Delsarte–Yudin and Cohn–Woo three-point bounds for 97 particles on the sphere S⁸ with the Yukawa repulsion exp(−3r)/r

N = 97 classical particles lie on the unit sphere in ℝ⁹, and r is the chord between two. The energy E sums exp(−3r)/r over all 4656 pairs, and E₀ is its minimum.

Bounds are rounded outwards (lower ones down, upper ones up). The percentages that pairs and triples leave or close come from the printed bounds, and shares of the slack are rounded so that they add up.

Write exp(−3r)/r as f(t), with t = x·y = 1 − r²/2. The zonal polynomials of S⁸ are P₁ = t, P₂ = (9t² − 1)/8, P₃ = (11t³ − 3t)/8, P₄ = (143t⁴ − 66t² + 3)/80, P₅ = (39t⁵ − 26t³ + 3t)/16, P₆ = (221t⁶ − 195t⁴ + 39t² − 1)/64, … By the addition theorem, each structure factor S_k = 1 + (2/97) Σ_pairs P_k(t) is a sum of squares. For h = Σ c_k P_k,
E = 4704.5 c₀ − 48.5 h(1) + Σ_pairs (f − h) + 48.5 Σ_(k≥1) c_k S_k,
so E₀ ≥ 4704.5 c₀ − 48.5 h(1) if h ≤ f and c₁, c₂, … ≥ 0.

Where should h touch f? The uniform moments are ⟨t^j⟩ = 0, 1/9, 0, 1/33, 0, 5/429, … If S₁ to S_m vanished, a particle's 96 partners would have Σ t^j = 97⟨t^j⟩ − 1 = −1, 88/9, −1, 64/33, −1, 56/429, … up to j = m. Rule m, the Gauss or Radau quadrature for these sums, puts w partners at each root t of a polynomial. As f's derivatives are nonnegative, its Hermite interpolant there is an h ≤ f. Each has c_k ≥ 0, and proves E₀ ≥ 48.5 Σ w f. The last column is the rule's own 1 + Σ w P_(m+1)(t), which no real configuration can make negative. All entries are calculated from the unrounded t and w.
m | polynomial | t (w) | f(t) | lower bound | S_(m+1)
1 | 96t + 1 | −0.010 (96) | 0.009888 | 46.0 | −11
2 | (t + 1)(855t − 79) | −1 (9.04), 0.092 (86.96) | 0.001239, 0.01304 | 55.5 | −11
3 | 783t² + 72t − 79 | −0.367 (42.68), 0.275 (53.32) | 0.004240, 0.02241 | 66.72 | −1.5
4 | (t + 1)(869t² − 14t − 79) | −1 (1.15), −0.294 (48.44), 0.310 (46.41) | 0.001239, 0.004988, 0.02506 | 68.205 | −0.31
5 | 473t³ + 396t² − 57t − 36 | −0.876 (2.06), −0.276 (48.65), 0.315 (45.28) | 0.001547, 0.005187, 0.02548 | 68.346 | 3.0
At m = 6, the rule has a root outside (−1, 1). Rule 5 has S₇ = 0.98, S₈ = 0.29, S₉ = 0.85, S₁₀ = 1.3, S₁₁ = 1.1, and nothing negative up to k = 20, so by duality those degrees add nothing.

For an explicit h of degree 5, round the nodes to −0.9, −0.9, −0.3, −0.3, 0.3, 0.3 (doubled where h is tangent). Calculated unrounded and shown to 6 decimals, f's divided differences are
order 0: 0.00148, 0.00148, 0.004917, 0.004917, 0.024285, 0.024285
order 1: 0.002668, 0.005728, 0.011039, 0.032281, 0.078921
order 2: 0.0051, 0.008852, 0.035404, 0.077734
order 3: 0.006253, 0.022126, 0.07055
order 4: 0.013228, 0.040353
order 5: 0.022604
h = 0.00148 + 0.002668(t + 0.9) + 0.0051(t + 0.9)² + 0.006253(t + 0.9)²(t + 0.3) + 0.013228(t + 0.9)²(t + 0.3)² + 0.022604(t + 0.9)²(t + 0.3)²(t − 0.3)
= 0.010001 + 0.026115t + 0.045643t² + 0.066481t³ + 0.060697t⁴ + 0.022604t⁵
= 0.016912 + 0.046617 P₁ + 0.065473 P₂ + 0.05931 P₃ + 0.033956 P₄ + 0.009274 P₅.
Here f − h = (t + 0.9)²(t + 0.3)²(t − 0.3)² f⁽⁶⁾(ξ)/720 ≥ 0, h(1) = 0.231542 and E₀ ≥ 68.33.

Could real particles follow rule 5? Call its shells A, B, C. The polynomials ℓ_a = Σ ℓ_ak P_k that are 1 on shell a and 0 on the others are 0.0339 − 0.0538 P₁ + 1.2462 P₂, 0.4642 − 1.584 P₁ − 2.5101 P₂, 0.5019 + 1.6378 P₁ + 1.2639 P₂. Sums of their products would be uniform averages, so a pair in shell c, at t, would carry 97 Σ ℓ_ak ℓ_bk P_k(t)/n_k − ℓ_a(1)δ_bc − ℓ_b(1)δ_ac triangles with the other sides a and b, where n_k = 1, 9, 44 counts harmonics. The table uses the unrounded t and ℓ, and takes each triangle on one of its sides.
ab on c | Gram determinant | count
AA on A | −2.642 | 0.156
AB on A | −1.033 | −0.733
AC on A | −0.15 | 1.639
BB on A | −0.053 | 7.464
BC on A | 0.21 | 41.922
CC on A | −0.138 | 1.723
BB on B | 0.729 | 20.143
BC on B | 0.796 | 27.194
CC on B | 0.671 | 16.313
CC on C | 0.765 | 26.679
The count is negative for AB on A. The count is positive, although a negative determinant forbids the triangle, for AA on A, AC on A, BB on A and CC on A.

For three distinct particles x, y, z let u = x·y, v = x·z, p = y·z − uv and q = (1 − u²)(1 − v²). The zonal polynomials of the azimuths about x become Q₀ = 1, Q₁ = p, Q₂ = (8p² − q)/7, Q₃ = (10p³ − 3pq)/7, Q₄ = (40p⁴ − 20p²q + q²)/21, Q₅ = (56p⁵ − 40p³q + 5pq²)/21, … Averaged over triples, M_k[i, j] = 95⟨u^i v^j Q_k⟩ + ⟨u^(i+j) (1 − u²)^k⟩ is positive semidefinite, by the same addition theorem, and the Gram determinant requires q ≥ p². A semidefinite program adds this up to total degree D, and interval arithmetic verifies its bound.
D | moments | nearest shells t (w) with w > 0.06, uncertified | lower bound | seconds
10 | 66 | −1 (0.6), −0.83 (1.1), −0.46 (4.6), −0.26 (44.8), 0.32 (44.9) | 68.397 | 1.2
12 | 101 | …, −0.95 (0.6), −0.42 (12.6), −0.24 (36.8), 0.14 (3), 0.32 (42.5) | 68.438 | 2.5
14 | 146 | …, −0.55 (1), −0.33 (34.4), −0.14 (14.7), 0.19 (5.2), 0.33 (39.6) | 68.462 | 8.3
16 | 203 | …, −0.33 (38.6), −0.17 (4), −0.01 (10.2), 0.32 (35.8), 0.36 (6.2) | 68.479 | 40

The best of 1000 numerical descents has, numerically, 14 kinds of site, with t from −1 to 0.542. Its verified energy gives 68.479 ≤ E₀ ≤ 68.724. Random positions average 87.48, so the correlation energy (the amount that the upper bound saves) is 18.76. Pairs alone leave 2.0% of the correlation energy. Triples close 13.5% of that at D = 10, 24.3% at D = 12, 30.7% at D = 14 and 35.2% at D = 16, leaving 1.3%.

At D = 12 the gain over pairs (uncertified) falls to 73% without M₀, 47% without M₁, 54% without M₂ and 79% without M₃. It stays above 95% without any one of q ≥ p², M₄ and M₅. These tests don't cover the other constraints. At D = 16, S₁ to S₇ are 0, 0.00018, 0, 0.00047, 0.010, 3.3, 0.073 in the relaxed optimum (where 0 means under 10⁻⁴) and 1.5×10⁻⁶, 0.00016, 0.0019, 0.092, 0.022, 3.2, 0.045 in the trial. On the trial, the certificate's slack comes from M₄ (44%), M₂ (21%), M₃ (17%), penalized triangles (15%) and smaller terms (3%). No pair's slack can exceed the gap, so interval bounds on it show that a ground state has every r ≥ 0.32.